Bose–Bose mixture on the simple cubic lattice at filling 1/2 + 1/2

Each site of the infinite simple cubic lattice holds any number of bosons a and b, with n = n_a + n_b. A site has 6 neighbours.
H = −Σ_⟨ij⟩ K_ij + Σ u_i, with K_ij = a_i†a_j + ¼b_i†b_j + h.c. and u = 3n_a(n_a − 1) + 3n_b(n_b − 1) + 12n_a n_b.
Bound e, the lowest energy per site at mean density ⟨n_a⟩ = 1/2 and ⟨n_b⟩ = 1/2.

Bounds and percentage ranges are rounded outwards (lower ends down, upper ends up). Gaps and other percentages come from the printed numbers.

Anderson's bound writes H as a sum of overlapping cluster Hamiltonians h, each at least its lowest level. A chemical potential handles the density: replacing u by v = u + 2.03n_a − 2.03n_b shifts e by 0. Each h conserves N = Σ n, so small N can be diagonalized (levels at or near the minimum are rounded down, to certified floors). For the tail of large N, h is bounded by a sum of one-site floors, since K_ij ≤ κ_i + κ_j with κ = n_a + ¼n_b, and minimizing over the composition gives u ≥ 3n² − 3n. Of the coefficients of n_a and n_b, the lower is used for n.
A bond has h = −K₁₂ + (1/6)(v₁ + v₂). On |a, b⟩, |ab, 0⟩ (symmetrized) it is [0, −5/4; −5/4, 2]. For N = 0…3 the lowest levels, with their (N_a, N_b), are 0, −0.662 (1, 0), −0.8849 (2, 0), −0.631 (3, 0). For whole n the floor is 0.5n² − (697/600)n ≥ 0.6n − 457/300 on each end, so h ≥ 0.6N − 457/150, which is at least −0.6467 from N = 4 on. So e ≥ 3 × (−0.8849) ≥ −2.655.

For the star of bonds around a site, let h be 0.55u + 0.56n_a − 1.26n_b at the centre, plus the mean of 0.45u + 1.15n_a − 0.75n_b − 3K over its 6 neighbours. For N = 0…10 the lowest levels, with their (N_a, N_b), are 0, −1.337 (0, 1), −1.597 (0, 2), −1.815 (0, 3), −2.036 (4, 0), −2.205 (5, 0), −2.2878 (6, 0), −2.2881 (0, 7), −2.206 (8, 0), −2.044 (9, 0), −1.804 (10, 0), and none is below −1.485 from there to N = 14. For whole n the floor is 1.65n² − 4.09n ≥ 0.58n − 3.02 on the centre and 0.225n² − (8/15)n ≥ 0.58n − 199/150 on each of 6 tips, so h ≥ 0.58N − 10.98, which is at least −2.28 from N = 15 on. The stars add up to H with u replaced by u + 1.71n_a − 2.01n_b, so e ≥ 0.15 − 2.2881 ≥ −2.139.

Trial states bound e from above. The best Gutzwiller product of one-site states that was found without phase separation has probabilities P(0), P(1), … ≈ 0.177, 0.655, 0.158, 0.010, <0.001, … with |⟨a⟩| = 0.62 and |⟨b⟩| = 0.57. From its unrounded amplitudes, on-site energy 1.423 and hopping −2.763 give e ≤ −1.340. Products of clusters of 2 sites, holding 1/6 of the bonds, give −1.357. Those of 3 sites, holding 2/9 of the bonds, give −1.389. Separating the species, each at density 1, in a cluster product, gives 1/2 × (−3.777) + 1/2 × (−0.139), or e ≤ −1.958.

In the table, a cluster's bonds first have equal weights within a class, each with its share of its ends. Then each u, n_a, n_b and bond gets its own weight. The chemical potential is optimized for every entry. Sectors up to the listed N are certified one by one, on symmetric states, which hold the lowest level by Perron–Frobenius. An asterisk means that the tail's floor is reached, so a higher N could do better. Gaps from the reweighted bounds to −1.958 are relative to T = 3.10, the size of the hopping energy in the phase-separated state.
clusters | sites | N ≤ | states in the largest sector | e ≥ (equal) | e ≥ (reweighted) | gap | seconds
bonds | 2 | 18 | 50 | −2.653 | −2.653 | 22% | 0.8
pairs of adjacent bonds | 3 | 7 | 78 | −2.419 | −2.401 | 14% | 0.2
4-rings | 4 | 8 | 177 | −2.308 | −2.308 | 11% | 0.2
stars | 7 | 14 | 11984 | −2.144* | −2.138* | 5.8% | 14

For the stars, leaving the weights of n or of u unoptimized gives −2.144 or −2.144. With all weights free, also making equivalent sites agree on every P(n) up to n = 4 gives −2.136. Thus −2.136 ≤ e ≤ −1.958, and the Gutzwiller bound is too high by 19% to 26% of T.

With the hopping scaled by s, using reweighted 4-rings:
s | e ≥ | Gutzwiller e ≤
1/4 | −0.215 | 0.000
1/2 | −0.795 | −0.193
3/4 | −1.519 | −0.694
5/4 | −3.138 | −2.062
3/2 | −3.994 | −2.833
2 | −5.757 | −4.460
As e is concave in s, the true hopping energy at s = 1 is at least (−5.757 + 1.958)/1 = −3.799 and at most (−1.958 + 0.795)/0.5 = −2.326.